Squares of spin sums for a Heisenberg magnet on a graph of seven sites and eleven bonds

Site i has spin sᵢ and spin vector Sᵢ (ħ = 1). Enclose the lowest eigenvalue E₀ of
  (a) H = S₁·S₂ + S₁·S₃ + S₂·S₃ + S₂·S₄ + S₂·S₅ + S₃·S₄ + S₃·S₅ + S₃·S₆ + S₃·S₇ + S₅·S₆ + S₅·S₇, with all spins 5/2
  (b) H = 2S₁·S₂ + 2S₁·S₃ + 2S₂·S₃ + 2S₂·S₄ − S₂·S₅ + 2S₃·S₄ − S₃·S₅ + 2S₃·S₆ + 2S₃·S₇ + 2S₅·S₆ + 2S₅·S₇, with spin 3/2 on sites 1, 4, 6 and 7; 5/2 on sites 2, 3 and 5

Bounds are rounded outwards (lower ones down, upper ones up). Percentages come from the rounded numbers as printed, and those for product states are rounded up.

(a) Each Sᵢ² is a number, so any diagonal may be added to the matrix of couplings. The diagonal (2, 2, 2, 2, 2, 2, 2) makes it positive semidefinite:
  2H + 2S₁² + 2S₂² + 2S₃² + 2S₄² + 2S₅² + 2S₆² + 2S₇² = (1/2)(2S₁ + S₂ + S₃)² + (1/2)(S₂ + S₃ + 2S₄)² + (S₂ + S₅)² + (1/2)(S₃ + S₅ + 2S₆)² + (1/2)(S₃ + S₅ + 2S₇)².
So E₀ ≥ −[2·(35/4) + 2·(35/4) + 2·(35/4) + 2·(35/4) + 2·(35/4) + 2·(35/4) + 2·(35/4)]/2 = −245/4 = −61.25. Not every square can vanish:
  (2S₁ + S₂ + S₃)² ≥ 5. With A = S₁ and B = S₂ + S₃ it equals 2(A + B)² + 2A² − B², which is least when A + B, A and B have the spins 3/2, 5/2 and 4.
  (S₂ + S₃ + 2S₄)² ≥ 5. With A = S₂ + S₃ and B = S₄ it equals 2(A + B)² − A² + 2B², which is least when the spins are 3/2, 4 and 5/2.
  (S₃ + S₅ + 2S₆)² ≥ 5. With A = S₃ + S₅ and B = S₆ it equals 2(A + B)² − A² + 2B², which is least when the spins are 3/2, 4 and 5/2.
  (S₃ + S₅ + 2S₇)² ≥ 5. With A = S₃ + S₅ and B = S₇ it equals 2(A + B)² − A² + 2B², which is least when the spins are 3/2, 4 and 5/2.
This adds [(1/2)·5 + (1/2)·5 + (1/2)·5 + (1/2)·5]/2, and E₀ ≥ −225/4 = −56.25.

For an upper bound, take coherent spins in a plane, with sites 1 to 7 at 0°, 210°, 150°, 0°, 60°, 300°, 300°. Each bond gives its coupling times sᵢsⱼ times a cosine. Leaving out any zeros, ⟨H⟩ = (25/4)·(−√3/2) + (25/4)·(−√3/2) + (25/4)·(1/2) + (25/4)·(−√3/2) + (25/4)·(−√3/2) + (25/4)·(−√3/2) + (25/4)·(−√3/2) + (25/4)·(−√3/2) + (25/4)·(−1/2) + (25/4)·(−1/2) = −25/8 − 175√3/8 ≤ −41.0136. For classical vectors of lengths sᵢ the same identity gives H ≥ −175/4, so no product state is more than 6.7% deeper.

Hence −56.25 ≤ E₀ ≤ −41.0136, a gap of 37% of the trial energy's depth below the spectrum's mean (at 0).

(b) The diagonal (6, 2, 5, 6, 4, 6, 6) makes the couplings positive semidefinite:
  2H + 6S₁² + 2S₂² + 5S₃² + 6S₄² + 4S₅² + 6S₆² + 6S₇² = (2/3)(3S₁ + S₂ + S₃)² + (2/3)(S₂ + S₃ + 3S₄)² + (1/6)(2S₂ + 2S₃ − 3S₅)² + (1/3)(3S₃ + 2S₆ + 2S₇)² + (1/10)(5S₅ + 4S₆ + 4S₇)² + (2/345)(23S₆ − 22S₇)² + (6/23)S₇².
So E₀ ≥ −[6·(15/4) + 2·(35/4) + 5·(35/4) + 6·(15/4) + 4·(35/4) + 6·(15/4) + 6·(15/4)]/2 = −745/8 = −93.125. Also
  (3S₁ + S₂ + S₃)² ≥ 35/4. With A = S₁ and B = S₂ + S₃ it equals 3(A + B)² + 6A² − 2B², which is least when the spins are 5/2, 3/2 and 4.
  (S₂ + S₃ + 3S₄)² ≥ 35/4. With A = S₂ + S₃ and B = S₄ it equals 3(A + B)² − 2A² + 6B², which is least when the spins are 5/2, 4 and 3/2.
  (2S₂ + 2S₃ − 3S₅)² ≥ 147/4. With A = S₂ + S₃ and B = S₅ it equals −6(A + B)² + 10A² + 15B², which is least when the spins are 11/2, 3 and 5/2.
  (3S₃ + 2S₆ + 2S₇)² ≥ 27/4. With A = S₃ and B = S₆ + S₇ it equals 6(A + B)² + 3A² − 2B², which is least when the spins are 1/2, 5/2 and 3.
  (5S₅ + 4S₆ + 4S₇)² ≥ 43/4. With A = S₅ and B = S₆ + S₇ it equals 20(A + B)² + 5A² − 4B², which is least when the spins are 1/2, 5/2 and 3.
  (23S₆ − 22S₇)² ≥ 6087/4. With A = S₆ and B = S₇ it equals −506(A + B)² + 1035A² + 990B², which is least when the spins are 3, 3/2 and 3/2.
  S₇² ≥ 15/4, as its spin is at least 3/2.
This adds [(2/3)·(35/4) + (2/3)·(35/4) + (1/6)·(147/4) + (1/3)·(27/4) + (1/10)·(43/4) + (2/345)·(6087/4) + (6/23)·(15/4)]/2, and E₀ ≥ −233/3 ≥ −77.6667.

For an upper bound, take coherent spins in a plane, with sites 1 to 7 at 0°, 180°, 180°, 0°, 180°, 0°, 0°. Then ⟨H⟩ = (15/2)·(−1) + (15/2)·(−1) + 25/2 + (15/2)·(−1) − 25/4 + (15/2)·(−1) − 25/4 + (15/2)·(−1) + (15/2)·(−1) + (15/2)·(−1) + (15/2)·(−1) = −60. For classical vectors the same identity gives H ≥ −491/8, so no product state is more than 2.3% deeper.

To do better, take the state with
  S₁ + S₄ + S₆ + S₇ (spin 6) and S₂ + S₃ + S₅ (spin 15/2) coupled to spin 3/2 up, with scalar product −51 and ⟨S₁ᶻ⟩ = ⟨S₄ᶻ⟩ = ⟨S₆ᶻ⟩ = ⟨S₇ᶻ⟩ = −9/10, ⟨S₂ᶻ⟩ = ⟨S₃ᶻ⟩ = ⟨S₅ᶻ⟩ = 17/10
In a group of sites at its largest spin p, Sᵢ acts as sᵢ/p times the group's spin, and an inner bond gives sᵢsⱼ. The moments follow from a rule: if spins p and q are coupled to total spin S with Sᶻ = S, the first has the mean z component [S(S+1) + p(p+1) − q(q+1)]/(2S + 2). This gives ⟨H⟩ = 2·(−17/4) + 2·(−17/4) + 2·(25/4) + 2·(−17/4) − 25/4 + 2·(−17/4) − 25/4 + 2·(−17/4) + 2·(−17/4) + 2·(−17/4) + 2·(−17/4) = −68.

Hence −77.6667 ≤ E₀ ≤ −68, a gap of 14% of the trial energy's depth below the spectrum's mean (at 0).